One electron on the bare nuclei of C₂HF₃O (SMILES O=C(F)C(F)F)

The 7 nuclei of C₂HF₃O are fixed by this idealized Z-matrix, in bohr and degrees:
O1
C2 O1 2.3
F3 C2 2.55 O1 116
C4 C2 2.85 O1 126 F3 175
F5 C4 2.6 C2 112 O1 165
F6 C4 2.55 C2 113 O1 45
H7 C4 2.05 C2 109 O1 −75
One nonrelativistic electron in ℝ³ has H = −½Δ − Σ Zᵢ/rᵢ in atomic units. We enclose the deepest levels of this ion, C₂HF₃O⁴⁷⁺.

Bounds are rounded outwards (lower ones down, upper ones up). Percentages come from the printed numbers.

Near a nucleus Z, the other 6 attract by Φ + U₁ + U₂ + …, where the multipole Uₗ has the angular mean square (Mₗrˡ)²/(2l+1), so M₁ is the field. Its 1s level should be near e = −Z²/2 − Φ. Distances are shown rounded, but all sums use them unrounded.
O1: Φ = 6/2.3 + 9/4.12 + 6/4.60 + 9/6.69 + 9/5.46 + 1/5.39 ≈ 9.281, so e ≈ −41.281. The fields, 1.1 from C2, 0.53 from F3, 0.30 from F6, 0.28 from C4 and 2 more, combine to M₁ = 2.22; M₂ = 0.635 and M₃ = 0.226.
C2: Φ = 8/2.3 + 9/2.55 + 6/2.85 + 9/4.52 + 9/4.51 + 1/4.02 ≈ 13.350, so e ≈ −31.350. The fields, 1.5 from O1, 1.4 from F3, 0.74 from C4, 0.44 from F6 and 2 more, combine to M₁ = 0.101; M₂ = 0.838 and M₃ = 0.477.
F3: Φ = 8/4.12 + 6/2.55 + 6/4.63 + 9/5.08 + 9/6.64 + 1/5.70 ≈ 8.896, so e ≈ −49.396. The fields, 0.92 from C2, 0.47 from O1, 0.35 from F5, 0.28 from C4 and 2 more, combine to M₁ = 1.96; M₂ = 0.488 and M₃ = 0.153.
C4: Φ = 8/4.60 + 6/2.85 + 9/4.63 + 9/2.6 + 9/2.55 + 1/2.05 ≈ 13.270, so e ≈ −31.270. The fields, 1.4 from F6, 1.3 from F5, 0.74 from C2, 0.42 from F3 and 2 more, combine to M₁ = 1.08; M₂ = 0.425 and M₃ = 0.435.
F5: Φ = 8/6.69 + 6/4.52 + 9/5.08 + 6/2.6 + 9/4.12 + 1/3.79 ≈ 9.050, so e ≈ −49.550. The fields, 0.89 from C4, 0.53 from F6, 0.35 from F3, 0.29 from C2 and 2 more, combine to M₁ = 1.96; M₂ = 0.460 and M₃ = 0.136.
F6: Φ = 8/5.46 + 6/4.51 + 9/6.64 + 6/2.55 + 9/4.12 + 1/3.73 ≈ 8.957, so e ≈ −49.457. The fields, 0.92 from C4, 0.53 from F5, 0.30 from C2, 0.27 from O1 and 2 more, combine to M₁ = 2.00; M₂ = 0.491 and M₃ = 0.148.

Cutting space into disjoint balls and their exterior, with Neumann conditions, lowers every level. For a nucleus alone in a ball of radius d, the slopes of hydrogen's regular s and p solutions at Zd give floors, in units of Z²: F (d = 1.1) has its first two levels above −0.501×81 and −0.142×81; O (d = 0.7) has its first two levels above −0.503×64 and −0.181×64; C (d = 0.8) has its first two levels above −0.509×36 and −0.193×36; H (d = 0.5) has no level under −3.056. In C2's ball the others attract by at most Σ Z/(distance − 0.8) ≈ 8/1.5 + 9/1.75 + 6/2.05 + 9/3.72 + 9/3.71 + 1/3.22, which rounds up to 18.6. The exterior's potential is harmonic, so it is lowest on some ball's surface. For each ball, here are that attraction, the floors under its first two levels, and the floor under the potential on its surface.
ball | others | first | second | surface
O1 | 11.6 | −43.8 | −23.2 | −23.1
C2 | 18.6 | −37.0 | −25.6 | −26.1
F3 | 12.6 | −53.2 | −24.2 | −20.8
C4 | 18.4 | −36.8 | −25.4 | −25.9
F5, F6 | 12.8 | −53.4 | −24.4 | −21.0
H7 | 14.5 | −17.6 | – | −16.5
So at most 6 levels lie under ρ = −26.1, set by C2's surface, and the ground energy is at least −53.4, against −1152 for the united atom.

With that count, Temple's lower bound lies about σ²/(−26.1 − e) under the energy of a trial function with variance σ². A plain 1s has σ² ≈ M₁²/Z² + 9M₂²/2Z⁴ + 45M₃²/Z⁶. The factor 1 + Σ Uₗ(1/(lZ²) + r/((l+1)Z)), over l ≤ L, cancels those multipoles and gains about 9M₁²/4Z⁴ + 15M₂²/2Z⁶ + 525M₃²/8Z⁸.
O1: σ² ≈ 2.22²/64 + 0.635²/910 + 0.226²/5825 ≈ 0.077, and with every remainder bounded it is at most 0.078, costing 0.078/15.2 = 0.0051. Polarizing gains 0.0027 + 1.2×10⁻⁵ + 2.0×10⁻⁷, and leaves σ² ≤ 0.00072, 7.3×10⁻⁵, 5.9×10⁻⁵ for L = 1, 2, 3.
C2: σ² ≈ 0.101²/36 + 0.838²/288 + 0.477²/1037 ≈ 0.0029, and with every remainder bounded it is at most 0.0031, costing 0.0031/5.25 = 0.00059. Polarizing gains 1.8×10⁻⁵ + 0.00011 + 8.9×10⁻⁶, and leaves σ² ≤ 0.0029, 0.00029, 3.1×10⁻⁵ for L = 1, 2, 3.
F3: σ² ≈ 1.96²/81 + 0.488²/1458 + 0.153²/11810 ≈ 0.048, and with every remainder bounded it is at most 0.048, costing 0.048/23.3 = 0.0021. Polarizing gains 0.0013 + 3.4×10⁻⁶ + 3.6×10⁻⁸, and leaves σ² ≤ 0.00024, 1.6×10⁻⁵, 1.4×10⁻⁵ for L = 1, 2, 3.
C4: σ² ≈ 1.08²/36 + 0.425²/288 + 0.435²/1037 ≈ 0.033, and with every remainder bounded it is at most 0.034, costing 0.034/5.17 = 0.0066. Polarizing gains 0.0020 + 2.9×10⁻⁵ + 7.4×10⁻⁶, and leaves σ² ≤ 0.00078, 0.00030, 6.5×10⁻⁵ for L = 1, 2, 3.
F5: σ² ≈ 1.96²/81 + 0.460²/1458 + 0.136²/11810 ≈ 0.048, and with every remainder bounded it is at most 0.048, costing 0.048/23.5 = 0.0020. Polarizing gains 0.0013 + 3.0×10⁻⁶ + 2.8×10⁻⁸, and leaves σ² ≤ 0.00022, 1.6×10⁻⁵, 1.4×10⁻⁵ for L = 1, 2, 3.
F6: σ² ≈ 2.00²/81 + 0.491²/1458 + 0.148²/11810 ≈ 0.050, and with every remainder bounded it is at most 0.050, costing 0.050/23.4 = 0.0021. Polarizing gains 0.0014 + 3.4×10⁻⁶ + 3.3×10⁻⁸, and leaves σ² ≤ 0.00025, 1.7×10⁻⁵, 1.5×10⁻⁵ for L = 1, 2, 3.

Lehmann's method treats the 6 functions together: if (H−λ)(H−ρ) is negative on the span of m of them, m levels lie between λ and ρ. Terms between sites are bounded by Cauchy–Schwarz. This and Ritz's upper bounds take 0.7 s of interval arithmetic. The table has each level's enclosure without polarization, its widths before rounding as L grows, and the best enclosure.
level | near | L=0 | widths at L=1, 2, 3 | best | width/Φ
1 | F5 | [−49.5525, −49.5503] | 9×10⁻⁶, 6×10⁻⁷, 5×10⁻⁷ | [−49.5516940, −49.5516934] | 7×10⁻⁶%
2 | F6 | [−49.4593, −49.4571] | 1×10⁻⁵, 6×10⁻⁷, 5×10⁻⁷ | [−49.4585467, −49.4585460] | 8×10⁻⁶%
3 | F3 | [−49.3977, −49.3956] | 1×10⁻⁵, 6×10⁻⁷, 5×10⁻⁷ | [−49.3969469, −49.3969463] | 7×10⁻⁶%
4 | O1 | [−41.2860, −41.2807] | 5×10⁻⁵, 4×10⁻⁶, 3×10⁻⁶ | [−41.283490, −41.283486] | 4×10⁻⁵%
5 | C2 | [−31.35082, −31.35022] | 0.0005, 6×10⁻⁵, 2×10⁻⁵ | [−31.35038, −31.35036] | 0.0001%
6 | C4 | [−31.2765, −31.2699] | 0.0002, 6×10⁻⁵, 2×10⁻⁵ | [−31.27205, −31.27202] | 0.0002%

The F levels spread over at least 0.154, from F5 up to F3. The C levels spread over at least 0.0783, from C2 up to C4. To more digits O1's e is in [−41.2807478, −41.2807477], so level 4 lies between 0.00273 and 0.00275 below it. The balls' −53.4 was 7.8% too low.